The order of the low levels of two electrons on charges 1, 1/2, 1/2 and 1/2 (60° rhombus, R = 3 bohr)

Two electrons move in the continuum around fixed point charges: X(1), X(2), X(3) and X(4) go round a rhombus of side R, whose angle at X(1) is 60°, where R = 3. In atomic units Ĥ = h₁ + h₂ + 1/r₁₂, with h = −∇²/2 − 1/r_X(1) − (1/2)/r_X(2) − (1/2)/r_X(3) − (1/2)/r_X(4). Energies omit the Coulomb energy among the centres, 3·(1/4)/3 + 2·(1/2)/3 + (1/2)/5.196 ≈ 0.680. The point group is C2v, with X(1) at (0, 0, 2.08), X(2) at (0, 1.50, −0.52), X(3) at (0, 0, −3.12) and X(4) at (0, −1.50, −0.52). Levels are numbered 1¹A₁, 2¹A₁, … in each sector. How much of their order can be proved?

Bounds are rounded outwards (lower ones down, upper ones up). Gaps come from the printed numbers.

The states of h below −0.149 are counted by the eigenvalues above 1 of its Birman–Schwinger kernel. Expanding that in 1540 Sturmians, with a bound on the rest, shows that eigenvalue number 30 is at most 0.974, so there are only 29: 12×a₁ + 7×b₂ + 7×b₁ + 3×a₂. Gaussian orbitals |i⟩ approximate those, and 5×a₁ + 2×b₂ + 2×b₁ + a₂ more allow for correlation. Bounds on their residuals prove h ≥ Σ eᵢ|i⟩⟨i| − 0.149(1 − P), where P projects on all 39. These are the main ones used below, with their radius about the centre of charge, their mean inverse distance from each kind of centre (which shows where they sit) and their e:

orbital | √⟨r²⟩ | ⟨1/r_X(1)⟩ | ⟨1/r_X(2)⟩ | ⟨1/r_X(3)⟩ | e
1a₁ | 2.31 | 0.88 | 0.41 | 0.23 | −0.9655
2a₁ | 2.78 | 0.47 | 0.45 | 0.44 | −0.7172
1b₂ | 3.07 | 0.32 | 0.48 | 0.27 | −0.5710
1b₁ | 3.57 | 0.32 | 0.31 | 0.24 | −0.4834
3a₁ | 3.9 | 0.31 | 0.34 | 0.52 | −0.4588
4a₁ | 5.0 | 0.30 | 0.24 | 0.19 | −0.3859

Without repulsion a configuration has its bare energy, the sum of its e. A state with an electron outside P is only known to lie above −0.9655 − 0.149 = −1.1145, a ceiling on every bound from these orbitals. Bazley's projection restores part of the repulsion: by Cauchy–Schwarz, 1/r₁₂ is at least the operator that is (Q r₁₂ Q)⁻¹ on a set Q of configurations and 0 elsewhere, so that replacement lowers every level. Here Q holds all 1521 products, and the true Ĥ in the same space gives upper bounds (16 s). Each gap is relative to the level's distance below the one-electron ion at −0.965.

level | leading configuration (uncertified) | its bare energy | lower | upper | gap
1¹A₁ | (1a₁)² 72% | −0.9655 − 0.9655 = −1.9310 | −1.509 | −1.499 | 1.9%
1³A₁ | 1a₁ 2a₁ 94% | −0.9655 − 0.7172 = −1.6827 | −1.419 | −1.416 | 0.67%
2¹A₁ | 1a₁ 2a₁ 47% | −0.9655 − 0.7172 = −1.6827 | −1.308 | −1.294 | 4.3%
1³B₂ | 1a₁ 1b₂ 93% | −0.9655 − 0.5710 = −1.5365 | −1.266 | −1.261 | 1.7%
1¹B₂ | 1a₁ 1b₂ 78% | −0.9655 − 0.5710 = −1.5365 | −1.232 | −1.224 | 3.1%
1³B₁ | 1a₁ 1b₁ 85% | −0.9655 − 0.4834 = −1.4489 | −1.197 | −1.194 | 1.3%
2³A₁ | 1a₁ 3a₁ 82% | −0.9655 − 0.4588 = −1.4243 | −1.193 | −1.186 | 3.2%
1¹B₁ | 1a₁ 1b₁ 70% | −0.9655 − 0.4834 = −1.4489 | −1.178 | −1.174 | 1.9%
3¹A₁ | 1a₁ 3a₁ 37% | −0.9655 − 0.4588 = −1.4243 | −1.154 | −1.141 | 7.4%
3³A₁ | 1a₁ 4a₁ 79% | −0.9655 − 0.3859 = −1.3514 | −1.146 | −1.142 | 2.3%
4¹A₁ | 1a₁ 4a₁ 40% | −0.9655 − 0.3859 = −1.3514 | −1.143 | −1.139 | 2.3%

The same calculation puts every other level at −1.115 or above, so exactly 6·1 + 5·3 = 21 states lie lower, counting each level's spin and spatial degeneracy. The proved order is 1¹A₁ < 1³A₁ < 2¹A₁ < 1³B₂ < 1¹B₂ < 1³B₁ < 2³A₁ < 1¹B₁ < {3¹A₁, 3³A₁, 4¹A₁}, with overlapping enclosures in braces. Repulsion puts 2³A₁ below 1¹B₁, although 1a₁ 3a₁ starts 0.0246 above 1a₁ 1b₁.

Separate Temple–Lehmann bounds with correlated Gaussians narrow 1¹A₁ to [−1.5007631, −1.5007428], 1³A₁ to [−1.4166705, −1.4166557] and 1³B₂ to [−1.2627045, −1.2626434].

Where one configuration makes up at least half of both a triplet and a singlet of the same symmetry, the best of these enclosures test Hund's rule. The means are those of the pure configuration in each spin:

configuration | levels | ⟨r₁₂⟩ | ⟨1/r₁₂⟩ | singlet − triplet | lower level
1a₁ 1b₂ | 1³B₂, 1¹B₂ | 3.86, 3.33 | 0.298, 0.386 | [0.0306434, 0.0387045] | triplet
1a₁ 1b₁ | 1³B₁, 1¹B₁ | 4.06, 3.64 | 0.287, 0.353 | [0.016, 0.023] | triplet